Lower bounds from smaller clusters, for a biexciton with hole mass 1 and electron masses 10 and 3 in a plane

Four point charges move in a continuous plane, with H = Σ pᵢ²/2mᵢ + Σᵢ<ⱼ qᵢqⱼ/rᵢⱼ and ħ = 1. Particles 1 to 4 have charges −1, −1, +1, +1 and masses 10, 3, 1, 1. E is the bottom of the spectrum, at zero total momentum, with identical particles symmetric in space. Labels such as 13 name groups of particles. Bound E by splitting H.

Bounds are rounded outwards (lower ones down, upper ones up), with each ν in the sums over pairs rounded down. Gaps, and percentages of them, come from the printed numbers.

If H is split into pieces, E is at least the sum of their ground energies. An attraction −g/r with kinetic energy νk²/2, where the momentum k is conjugate to the separation, has the ground energy −2g²/ν. An isolated pair has ν = 1/mᵢ + 1/mⱼ:
attracting pairs | g | ν | energy alone
13, 14 | 1 | 1.1 | −20/11
23, 24 | 1 | 4/3 | −1.5

Drop the repulsions (12, 34) and divide each particle's kinetic energy equally among its attractions. Rounded down, the pairs get ν₁₃ = ν₁₄ = 0.55; ν₂₃ = ν₂₄ = 2/3, so E ≥ −2[2 × 1/0.55 + 2 × 1/(2/3)] ≥ −13.273. Better, particle 1 gives 0.5 to 13 and 0.5 to 14; 2 gives 0.5 to 23 and 0.5 to 24; 3 gives 0.56 to 13 and 0.44 to 23; 4 gives 0.56 to 14 and 0.44 to 24. Then ν₁₃ = ν₁₄ = 0.61; ν₂₃ = ν₂₄ = 0.6066, and E ≥ −2[2 × 1/0.61 + 2 × 1/0.6066] ≥ −13.152.

At zero total momentum p₁ can be eliminated, and any combination Σcₙpₙ with cⱼ − cᵢ = 1 (and c₁ = 0) is conjugate to the separation of i and j. A semidefinite program picks
k₁₃ = 0.295p₂ + p₃ + 0.144p₄, ν₁₃ = 0.778
k₁₄ = 0.295p₂ + 0.144p₃ + p₄, ν₁₄ = 0.778
k₂₃ = −0.417p₂ + 0.583p₃ − 0.125p₄, ν₂₃ = 0.855
k₂₄ = −0.417p₂ − 0.125p₃ + 0.583p₄, ν₂₄ = 0.855
To three decimals, Σνk² is 0.433p₂² + 1.098p₃² + 1.098p₄² + 0.199p₂·p₃ + 0.199p₂·p₄ + 0.199p₃·p₄, and twice the kinetic energy is 0.433p₂² + 1.1p₃² + 1.1p₄² + 0.2p₂·p₃ + 0.2p₂·p₄ + 0.2p₃·p₄. Unrounded, the latter minus the former is positive semidefinite. So E ≥ −2[2 × 1/0.778 + 2 × 1/0.855] ≥ −9.820.

A triple can also keep part of a repulsion. Each takes a positive part of the kinetic form, which fixes its three ν (rounded here, with their shares of the isolated values; the rest of each is spent in triples that lack that pair). Its energy is at least inf (hφ)/φ for its Hamiltonian h and any φ > 0 (Barta). Here log φ is a polynomial of 255 terms in compactified distances, and Bernstein expansions verify the infimum. With optimized shares:
134: potential −0.45/r₁₃ − 0.45/r₁₄ + 0.56/r₃₄, with ν₁₃ = 0.3745 (34%), ν₁₄ = 0.3745 (34%), ν₃₄ = 0.2816 (14%). Its pair 13 alone would have −1.081, and the triple is above −1.1023.
234: potential −0.35/r₂₃ − 0.35/r₂₄ + 0.44/r₃₄, with ν₂₃ = 0.3535 (27%), ν₂₄ = 0.3535 (27%), ν₃₄ = 0.0937 (4.7%). Its pair 23 alone would have −0.6931, and the triple is above −0.7262.
123 (and likewise 124): potential −0.55/r₁₃ − 0.65/r₂₃ + 0.5/r₁₂, with ν₁₃ = 0.6660 (61%), ν₂₃ = 0.8480 (64%), ν₁₂ = 0.0626 (14%). Its pair 23 alone would have −0.9965, and the triple is above −1.4498, by a smaller φ of 71 terms.
So E ≥ −1.1023 − 0.7262 − 2 × 1.4498 ≥ −4.729.

From above, 200 correlated Gaussians give E ≤ −3.753, in ball arithmetic. Relative to that energy:
pieces | E ≥ | gap | seconds
pairs, equal shares | −13.273 | 254% | –
pairs, tuned shares | −13.152 | 250% | –
pairs, mixed momenta | −9.820 | 162% | 0.02
triples | −4.729 | 26% | 170
Thus −4.729 ≤ E ≤ −3.753, from the row for triples. Triples close 84% of the gap that pairs leave.

The rest is uncertified. The triples' own trial energies add up to −4.490, so up to about 24% of their gap comes from bounding them, and the rest from the splitting. With the repulsions dropped, the best triples would give about −9.22. In the Gaussian state the repulsion is 1.57 (12) and 1.52 (34), or 51% of the pairs' gap of 6.067. Each triple's mean in that state exceeds its bound. The last column is the loss, relative to |E|, of the best splitting without that triple and its copies.
triple | mean | excess, over all copies | loss without it
134 | −0.8358 | 0.2665 | 12%
234 | −0.4718 | 0.2544 | 9.6%
123 (×2) | −1.2227 | 0.4542 | 66%

The relaxations' optimal ⟨1/r⟩, beside the Gaussian state's:
pairs | coupling | pairs' optimum | triples' optimum | Gaussians
12 | +1 | dropped | 1.5 | 1.57
13, 14 | −1 | 5.14 | 3.0 | 2.85
23, 24 | −1 | 4.68 | 2.7 | 2.45
34 | +1 | dropped | 1.0 | 1.52